Necessary and sufficient conditions for the Gaussian-screened Coulomb potential to bind in two dimensions

In the continuum in two dimensions, H = −∇² − g v(r) (ħ = 1, mass ½), with v(r) = e^(−r²)/r. For angular momenta m = 1, 2, 3, 5, 6, 7 and 10, bound the coupling at which the first bound state appears.

Bounds and their coefficients are rounded outwards (lower bounds down, sufficient couplings up). The table of lower bounds and the errors come from the printed numbers.

With t = ln r and λ = m, a sector binds exactly when some w(t), which stands for the radial function, has ∫(w′² + λ²w²) dt < g∫q w² dt, where q = r²v. Hölder's inequality and the sharp Sobolev inequality on the line then require g^p I(p) ≥ C(2λ)^(2p−1), with I(p) = ∫q^p dt and C = p^p Γ(p)²/((p − 1)^(p−1) Γ(2p)) (Glaser–Martin–Grosse–Thirring). p = 1 is Bargmann's condition.

I(1) = ∫ e^(−r²) dr = √π/2 ≈ 0.886227, so g ≥ 2.2567λ
I(5/4) = ∫ r^(1/4) e^(−5r²/4) dr ≈ 0.623889, so g ≥ 3.7607λ^(6/5)
I(3/2) = ∫ √r e^(−3r²/2) dr ≈ 0.452049, so g ≥ 4.3356λ^(4/3)
I(2) = ∫ r e^(−2r²) dr = 1/4 = 0.25, so g ≥ 4.6188λ^(3/2)
I(3) = ∫ r²e^(−3r²) dr = √3 √π/36 ≈ 0.0852772, so g ≥ 4.3869λ^(5/3)
I(4) = ∫ r³e^(−4r²) dr = 1/32 = 0.03125, so g ≥ 4.0810λ^(7/4)
I(6) = ∫ r⁵e^(−6r²) dr = 1/216 ≈ 0.00462963, so g ≥ 3.6546λ^(11/6)
p → ∞ is Hardy's bound. q peaks at r ≈ 0.707, where dq/dr = (1 − 2r²)e^(−r²) vanishes, and q ≤ 0.42889 gives g ≥ 2.3316λ².

The resulting lower bounds on g are:
m | p = 1 | 5/4 | 3/2 | 2 | 3 | 4 | 6 | ∞
1 | 2.25 | 3.76 | 4.33 | 4.618 | 4.38 | 4.08 | 3.65 | 2.33
2 | 4.51 | 8.63 | 10.9 | 13.06 | 13.92 | 13.72 | 13.0 | 9.32
3 | 6.77 | 14.0 | 18.7 | 23.9 | 27.37 | 27.90 | 27.38 | 20.9
5 | 11.2 | 25.9 | 37.0 | 51.6 | 64.1 | 68.2 | 69.86 | 58.2
6 | 13.5 | 32.2 | 47.2 | 67.8 | 86.9 | 93.8 | 97.60 | 83.9
7 | 15.7 | 38.8 | 58.0 | 85.5 | 112 | 122.9 | 129.4 | 114
10 | 22.5 | 59.6 | 93.4 | 146 | 203 | 229 | 248.9 | 233

Any trial w gives a sufficient coupling, the left side's integral over the right's. Calogero's has a kink at r = R, and the Sobolev optimizers are smooth.
m = 1: min(r/R, R/r) with R = 0.61 gives 2/0.32779, or 6.11. sech(ln(r/0.55)) gives (8/3)/0.566449, or 4.708.
m = 2: min(r/R, R/r)² with R = 0.66 gives 4/0.19407, or 20.7. sech²(ln(r/0.6)) gives (32/5)/0.453863, or 14.102.
m = 3: min(r/R, R/r)³ with R = 0.68 gives 6/0.13598, or 44.2. sech³(ln(r/0.62)) gives (384/35)/0.389935, or 28.137.
m = 5: min(r/R, R/r)⁵ with R = 0.69 gives 10/0.084133, or 118.9. sech⁵(ln(r/0.65)) gives (5120/231)/0.315922, or 70.159.
m = 6: min(r/R, R/r)⁶ with R = 0.69 gives 12/0.070508, or 170.2. sech⁵(6 ln(r/0.66)/5) gives (2048/77)/0.270617, or 98.29.
m = 7: min(r/R, R/r)⁷ with R = 0.71 gives 14/0.060646, or 231. sech⁸(7 ln(r/0.66)/8) gives (458752/12155)/0.288188, or 130.97.
m = 10: min(r/R, R/r)¹⁰ with R = 0.71 gives 20/0.042673, or 469. sech⁸(5 ln(r/0.68)/4) gives (131072/2431)/0.209674, or 257.15.

A validated node count gives the true thresholds, and relative errors are measured from the middle of its interval. The table has them for the better upper bound and for the best finite p above. Its last columns share out the latter's loss, unless that is negligible, between the two inequalities, in the true state (uncertified).
m | between | upper bound's error | p | its error | Hölder's share | Sobolev's
1 | 4.6904 and 4.6905 | 0.37% | 2 | 1.5% | 81% | 19%
2 | 14.0592 and 14.0593 | 0.30% | 3 | 0.99% | 77% | 23%
3 | 28.0748 and 28.0749 | 0.22% | 4 | 0.62% | 74% | 26%
5 | 70.0702 and 70.0703 | 0.13% | 6 | 0.30% | 71% | 29%
6 | 98.056 and 98.057 | 0.24% | 6 | 0.47% | 66% | 34%
7 | 130.704 and 130.705 | 0.20% | 6 | 1.0% | 60% | 40%
10 | 256.622 and 256.623 | 0.21% | 6 | 3.0% | 55% | 45%